Traces of powers of H for a cluster–Ising model on an open chain of three sites

Each site has a spin ½ with Pauli matrices X, Y, Z, and a string is a product of these. From symmetries and four moments of the spectrum, bound the lowest eigenvalue E₀ of
  (a) H = −2X₁Z₂ − Z₁X₂Z₃ − 2Z₂X₃ − 2Z₁Z₂ − 2Z₂Z₃
  (b) H = −X₁Z₂ − Z₁X₂Z₃ − Z₂X₃ − 3X₁X₂ − 3X₂X₃

Bounds are rounded outwards (lower ones down, upper ones up). Percentages come from the rounded numbers as printed.

(a) Let τ be the trace divided by 8, which picks out the constant term. Then τ(H) = 0 and τ(H²) = 4 + 1 + 4 + 4 + 4 = 17. The commuting pairs give
  2(−2X₁Z₂)(−Z₁X₂Z₃) = 4Y₁Y₂Z₃
  2(−2X₁Z₂)(−2Z₂X₃) = 8X₁X₃
  2(−2X₁Z₂)(−2Z₂Z₃) = 8X₁Z₃
  2(−Z₁X₂Z₃)(−2Z₂X₃) = 4Z₁Y₂Y₃
  2(−2Z₂X₃)(−2Z₁Z₂) = 8Z₁X₃
  2(−2Z₁Z₂)(−2Z₂Z₃) = 8Z₁Z₃
so H² = 17 + 4Y₁Y₂Z₃ + 8X₁X₃ + 8X₁Z₃ + 4Z₁Y₂Y₃ + 8Z₁X₃ + 8Z₁Z₃. Pairing equal strings, τ(H³) = 0 and τ(H⁴) = 17² + 4² + 8² + 8² + 4² + 8² + 8² = 577.

By Samuelson's inequality, a value taken by a fraction w of a list is within √(variance·(1/w − 1)) of its mean. With w = 1/8, E₀ ≥ −√(17·7) = −√119 ≥ −10.9088.

The string Y₂ anticommutes with every term, so −E₀ is a level of equal multiplicity, and E₀² fills at least 1/4 of the spectrum of H². For H², the variance is τ(H⁴) − τ(H²)². Here the mean is 17 and the variance is 577 − 289 = 288. So E₀² ≤ 17 + √(288·3) = 17 + 12√6, and E₀ ≥ −6.8114.

The best mixed state proportional to (H − b)² has as its energy the lower root of τ(H²)x² − τ(H³)x − τ(H²)². From 17x² − 289 = 0, E₀ ≤ −√17 ≤ −4.1231. To do better, take the state (unnormalized, with Z = 1 on ↑):
  4|↑↑↑⟩ + 2|↑↑↓⟩ + |↑↓↑⟩ − 2|↑↓↓⟩ + 2|↓↑↑⟩ + |↓↑↓⟩ − 2|↓↓↑⟩ + 4|↓↓↓⟩ on sites 1, 2 and 3, with ⟨X₁Z₂⟩ = ⟨Z₂X₃⟩ = 4/5, ⟨Z₁Z₂⟩ = ⟨Z₂Z₃⟩ = 3/5, ⟨Z₁X₂Z₃⟩ = 16/25
This gives ⟨H⟩ = −2·(4/5) − 16/25 − 2·(4/5) − 2·(3/5) − 2·(3/5) = −6.24.

Hence −6.8114 ≤ E₀ ≤ −6.24, a gap of 9.2% of the trial energy's depth below the spectrum's mean (at 0). Numerically (uncertified) E₀ ≈ −6.2524, so the lower bound has 98% of the slack.

(b) Here τ(H²) = 1 + 1 + 1 + 9 + 9 = 21. The commuting pairs give
  2(−X₁Z₂)(−Z₁X₂Z₃) = 2Y₁Y₂Z₃
  2(−X₁Z₂)(−Z₂X₃) = 2X₁X₃
  2(−Z₁X₂Z₃)(−Z₂X₃) = 2Z₁Y₂Y₃
  2(−3X₁X₂)(−3X₂X₃) = 18X₁X₃
so H² = 21 + 2Y₁Y₂Z₃ + 20X₁X₃ + 2Z₁Y₂Y₃. Pairing equal strings, τ(H³) = 0 and τ(H⁴) = 21² + 2² + 20² + 2² = 849.

With w = 1/8, E₀ ≥ −√(21·7) = −7√3 ≥ −12.1244.

The string Y₂ anticommutes with every term, so E₀² fills at least 1/4 of the spectrum of H². Here the mean is 21 and the variance is 849 − 441 = 408. So E₀² ≤ 21 + √(408·3) = 21 + 6√34, and E₀ ≥ −7.4824.

From 21x² − 441 = 0, E₀ ≤ −√21 ≤ −4.5825. To do better, take the state:
  |↑↑↑⟩ + 4|↑↑↓⟩ + 4|↑↓↑⟩ − |↑↓↓⟩ + 4|↓↑↑⟩ + |↓↑↓⟩ − |↓↓↑⟩ + 4|↓↓↓⟩ on sites 1, 2 and 3, with ⟨X₁X₂⟩ = ⟨X₂X₃⟩ = 15/17, ⟨X₁Z₂⟩ = ⟨Z₂X₃⟩ = ⟨Z₁X₂Z₃⟩ = 8/17
This gives ⟨H⟩ = −8/17 − 8/17 − 8/17 − 3·(15/17) − 3·(15/17) = −114/17 ≤ −6.7058.

Hence −7.4824 ≤ E₀ ≤ −6.7058, a gap of 12% of the trial energy's depth below the spectrum's mean (at 0). Numerically E₀ ≈ −6.7082, so the lower bound has over 99% of the slack.